Quantum energy of scalar vibrations on the sodalite net at T = 1/4

The infinite sodalite net has sites A to F in each cell (r₁,r₂,r₃). The bonds are A–B, A–C, A–D(1,0,0), A–E(0,0,−1), B–C(0,1,0), B–D, B–F(0,0,−1), C–E, C–F(1,0,0), D–E(0,1,0), D–F, E–F and their translates, where a bare letter means cell 0. Each site has one displacement u, with mass 1. Bonds have energy ½κ(u − u′)², with κ = 1 on every bond. With ħ and Boltzmann's constant 1, bound W, the excess of the quantum over the classical mean energy per mode.

Bounds are rounded outwards (lower ones down, upper ones up), and the gaps between them come from the printed numbers.

W is the mean of g = T(y coth y − 1), y = 2√x, over the eigenvalues x = ω² of D, the matrix of force constants. As a sum of 2Tx/(x + ν²) over Matsubara frequencies ν, g(x) has derivatives of alternating sign. The largest absolute row sum of D is 8, so x ≤ 8.

Summing the squares in a row of Dᵏ gives the diagonal of D²ᵏ.
D²: 4² + 4×1² = 20; D⁴: 20² + 4×8² + 2×2² + 8×1² = 672; D⁶: 112² + 4×56² + 2×24² + 8×12² + 12×2² + 8×1² = 27448.

For k = 0, 1, …, the moments mₖ = ⟨xᵏ⟩ begin 1, 4, 20, 112, 672, 4224, 27448, 182816. The means of (8 − x)xᵏ begin 4, 12, 48, 224, 1152, 6344.

A Gauss, Radau or Lobatto rule replaces the spectrum by a few weighted nodes with the same moments up to order K, fixing none, one or both ends of x's range as nodes. The others are the roots of a polynomial that is orthogonal under the weight which vanishes at those ends. The rule integrates a Hermite interpolant of g, whose remainder has one sign, so rules with a node at 0 give lower bounds and the others upper bounds.
K = 1: Lobatto gives (1/2) g(0) + (1/2) g(8), so W ≥ 0.582.
   Gauss gives g(4), so W ≤ 0.751.
K = 2: Radau gives (1/5) g(0) + (4/5) g(5), so W ≥ 0.694.
   Radau gives (4/5) g(3) + (1/5) g(8) ≈ 0.49418 + 0.23285, so W ≤ 0.728.
K = 3: Lobatto gives (1/8) g(0) + (3/4) g(4) + (1/8) g(8) ≈ 0 + 0.5630 + 0.1455, so W ≥ 0.7085.
   Gauss, from the roots of x² − 8x + 12, gives (1/2) g(2) + (1/2) g(6) ≈ 0.23103 + 0.48744, so W ≤ 0.7185.
K = 4: Radau, from the roots of 3x² − 28x + 56, gives (1/14) g(0) + 0.55878 g((14 − 2√7)/3) + 0.3698 g((14 + 2√7)/3) ≈ 0 + 0.33737 + 0.37646, so W ≥ 0.7138.
   Radau, from the roots of 3x² − 20x + 24, gives 0.36979 g((10 − 2√7)/3) + 0.55878 g((10 + 2√7)/3) + (1/14) g(8) ≈ 0.1423 + 0.4912 + 0.0832, so W ≤ 0.7167.
K = 5: Lobatto, from the roots of 3x² − 24x + 40, gives (1/20) g(0) + 0.4500 g((12 − 2√6)/3) + 0.4500 g((12 + 2√6)/3) + (1/20) g(8) ≈ 0 + 0.23514 + 0.42159 + 0.05821, so W ≥ 0.71494.
   Gauss, from the roots of x³ − 12x² + 40x − 32, gives 0.2500 g(4 − 2√2) + (1/2) g(4) + 0.2500 g(4 + 2√2) ≈ 0.07641 + 0.37534 + 0.26416, so W ≤ 0.71591.
K = 6: Radau, from the roots of 16x³ − 213x² + 836x − 904, gives (7/226) g(0) + 0.3208868 g(1.7824) + 0.4484882 g(4.52525) + 0.1996515 g(7.00484) ≈ 0 + 0.136045 + 0.365097 + 0.214306, so W ≥ 0.71544.
   Radau, from the roots of 16x³ − 171x² + 500x − 344, gives 0.1996515 g(0.99516) + 0.4484882 g(3.47475) + 0.3208868 g(6.2176) + (7/226) g(8) ≈ 0.053424 + 0.306368 + 0.319883 + 0.036061, so W ≤ 0.71574.

Gaps are relative to the last row's midpoint, W ≈ 0.716, and some odd K are skipped.
K | W ≥ | W ≤ | gap/W
6 | 0.71544 | 0.71574 | 0.042%
7 | 0.715559 | 0.715658 | 0.014%
8 | 0.715600 | 0.715634 | 0.0047%
10 | 0.7156175 | 0.7156213 | 0.00053%
12 | 0.71561937 | 0.71561981 | 6.1×10⁻⁵%
These rules and 16 exact moments took 0.2 s. The Wigner–Kirkwood series begins 4/3 − 16/9 + 512/135 − 2048/225 ≈ −5.754, with growing terms. At K = 8, knowing only x ≤ 16 gives W ≤ 0.715647, and having no ceiling W ≤ 0.715658, which multiply the gap by 1.4 and 1.7.

Taking diagonal elements on A alone, with moments 1, 4, 20, 112, 672, 4224, …, bounds its kinetic energy per coordinate: 0.48280968 ≤ ⟨p²/2m⟩ ≤ 0.48280991, where classically it is 1/8.